Bounds on the magnetization curve of the spin-1 Heisenberg antiferromagnet on the pendant-spin quartz net, J = (1, 1/4)

Spins 1 sit on the infinite quartz net with one extra site hanging from every site. Its 3D cell has six sites (A1 to A3, B1 to B3), and A2(−1,−1,0) is A2 shifted by (−1,−1,0) cells. Each cell's nine bonds form two symmetry classes:
class 1, J₁ = 1: A1–A2, A1–A2(−1,−1,0), A1–A3(0,0,1), A1–A3(0,−1,1), A2–A3, A2–A3(1,0,0) (making a connected net)
class 2, J₂ = 1/4: A1–B1, A2–B2, A3–B3 (to the pendant sites, making dimers)
H = Σ J Sᵢ·Sⱼ − h Σ Sᶻᵢ counts each bond once, with ħ = 1. Bound the ground-state energy per site e at every h ≥ 0, and the field h* at which all spins become polarized.

Decimal bounds and ranges are rounded outwards (lower ends down, upper ends up). Gaps come from the rounded bounds.

Let c₁, c₂ be the mean of ⟨S·S⟩ over each class, and m that of ⟨Sᶻ⟩, which by site letter is m = (1/2)m(A) + (1/2)m(B). Then e = c₁ + (1/8)c₂ − hm. A piece with total spin T has Tᶻ ≤ T, so any rising line under its levels, plotted against T, is an operator inequality in Tᶻ. Averaged over the piece's symmetry copies, it holds for these means in any state. S₁, S₂, … are a piece's spins as listed, and a sum of spins shares its letter with its quantum number.

The bond A1–A2 has levels −2, −1, 1 at T = 0, 1, 2, so c₁ ≥ max[−2, 2m(A) − 2, 4m(A) − 3].
The bond A1–B1 likewise gives c₂ ≥ max[−2, m(A) + m(B) − 2, 2m(A) + 2m(B) − 3].
(a) On the four-arm star {A1, A2, A3(0,0,1), A2(−1,−1,0), A3(0,−1,1)}, K = S₂+S₃+S₄+S₅ and T = S₁+K give S₁·K = (1/2)T(T+1) − (1/2)K(K+1) − 1. Its lowest level for each T is −2, −3, −4, −5, −1, 4 at T = 0, 1, 2, 3, 4, 5, and Tᶻ averages to 5m(A). So
  4c₁ ≥ max[−5, 20m(A) − 17, 25m(A) − 21].
(b) On the five-arm star {A1, A2, B1, A3(0,0,1), A2(−1,−1,0), A3(0,−1,1)}, K = S₂+…+S₆ and T = S₁+K give S₁·K = (1/2)T(T+1) − (1/2)K(K+1) − 1. Its lowest level for each T is −2, −3, −4, −5, −6, −1, 5 at T = 0, 1, 2, 3, 4, 5, 6, and Tᶻ averages to 5m(A) + m(B). So
  4c₁ + c₂ ≥ max[−6, 25m(A) + 5m(B) − 26, 30m(A) + 6m(B) − 31].

Minimizing e under these, with c₁ ≤ 1, c₂ ≤ 1, |m(A)| ≤ 1 and |m(B)| ≤ 1, gives a broken line:
h | optimal c₁, c₂ | optimal m(A), m(B) | e ≥
0 to 1/2 | −5/4, −1 | 3/8, 5/8 | −11/8 − (1/2)h
1/2 to 9/2 | −5/4, −1/4 | 3/8, 1 | −41/32 − (11/16)h
9/2 to 17/2 | −1, 0 | 1/2, 1 | −1 − (3/4)h
above 17/2 | 1, 1 | 1, 1 | 9/8 − h
As e is concave in h, and its slope is at least −1, only the corners need proof, each by a positive combination of the inequalities:
  h = 0: e = (1/2)c₁ + (1/8)(4c₁ + c₂) ≥ −5/8 − 3/4 = −11/8
  h = 1/2: e = (1/8)(c₂ − 2m(A) − 2m(B)) + c₁ ≥ −3/8 − 5/4 = −13/8
  h = 9/2: e = 2(−m(B)) + (c₁ − 2m(A)) + (1/8)(c₂ − 2m(A) − 2m(B)) ≥ −2 − 2 − 3/8 = −35/8
  h = 17/2: e = 4(−m(B)) + (c₁ − 4m(A)) + (1/8)(c₂ − 2m(A) − 2m(B)) ≥ −4 − 3 − 3/8 = −59/8

Trial states give upper bounds. In the cone state the spins have azimuth 0° at A1, 180° at A2, 0° at A3, 180° at B1, 0° at B2, 180° at B3, advancing by 0°, 0° and 180° per cell along the axes, and one polar angle θ. So e ≤ −(9/8) sin²θ + (9/8) cos²θ − h cos θ, which is least at cos θ = (2/9)h, up to 1.
State 1 has A1 down and the rest up: c₁ = −1/3, c₂ = 1/3 and m = 2/3, so e ≤ −7/24 − (2/3)h.
State 2 has all spins up: c₁ = 1, c₂ = 1 and m = 1, so e ≤ 9/8 − h.

The pieces are added one at a time below. Gaps are relative to 1.125, the size of the trial energy at h = 0. The last column is what the inequalities allow once e is at most the trial energy, before that is rounded.
h | e ≥ from bonds | with (a) | with (b) | e ≤ | gap | m over its saturated value
0 | −2.250 | −1.500 | −1.375 | −1.125 (cone) | 22% | ≤ 0.73
2 | −3.125 | −2.657 | −2.657 | −1.625 (state 1) | 92% | 0.12 to 0.89
4 | −4.125 | −4.032 | −4.032 | −2.958 (state 1) | 95% | 0.39 to 0.99
6 | −5.500 | −5.500 | −5.500 | −4.875 (state 2) | 56% | 0.59 to 1.00
8 | −7.000 | −7.000 | −7.000 | −6.875 (state 2) | 11% | 0.71 to 1.00

Above h = 17/2 the lower bound equals the polarized state's energy, so h* ≤ 17/2. The cone is lower than that state up to h = 9/2. Small tilts εu, with u = 1, −1, 1, 0, 0, 0 on A1, A2, A3, B1, B2, B3 and reversed with each step along the third axis, do better. As Σ(uᵢ − uⱼ)² is 24 and 3 by class, they change a cell's energy by ε²/2 times hΣSᵢuᵢ² − ΣJSᵢSⱼ(uᵢ − uⱼ)² = 3h − 99/4, which is negative for h < 33/4. So 8.250 ≤ h* ≤ 8.500.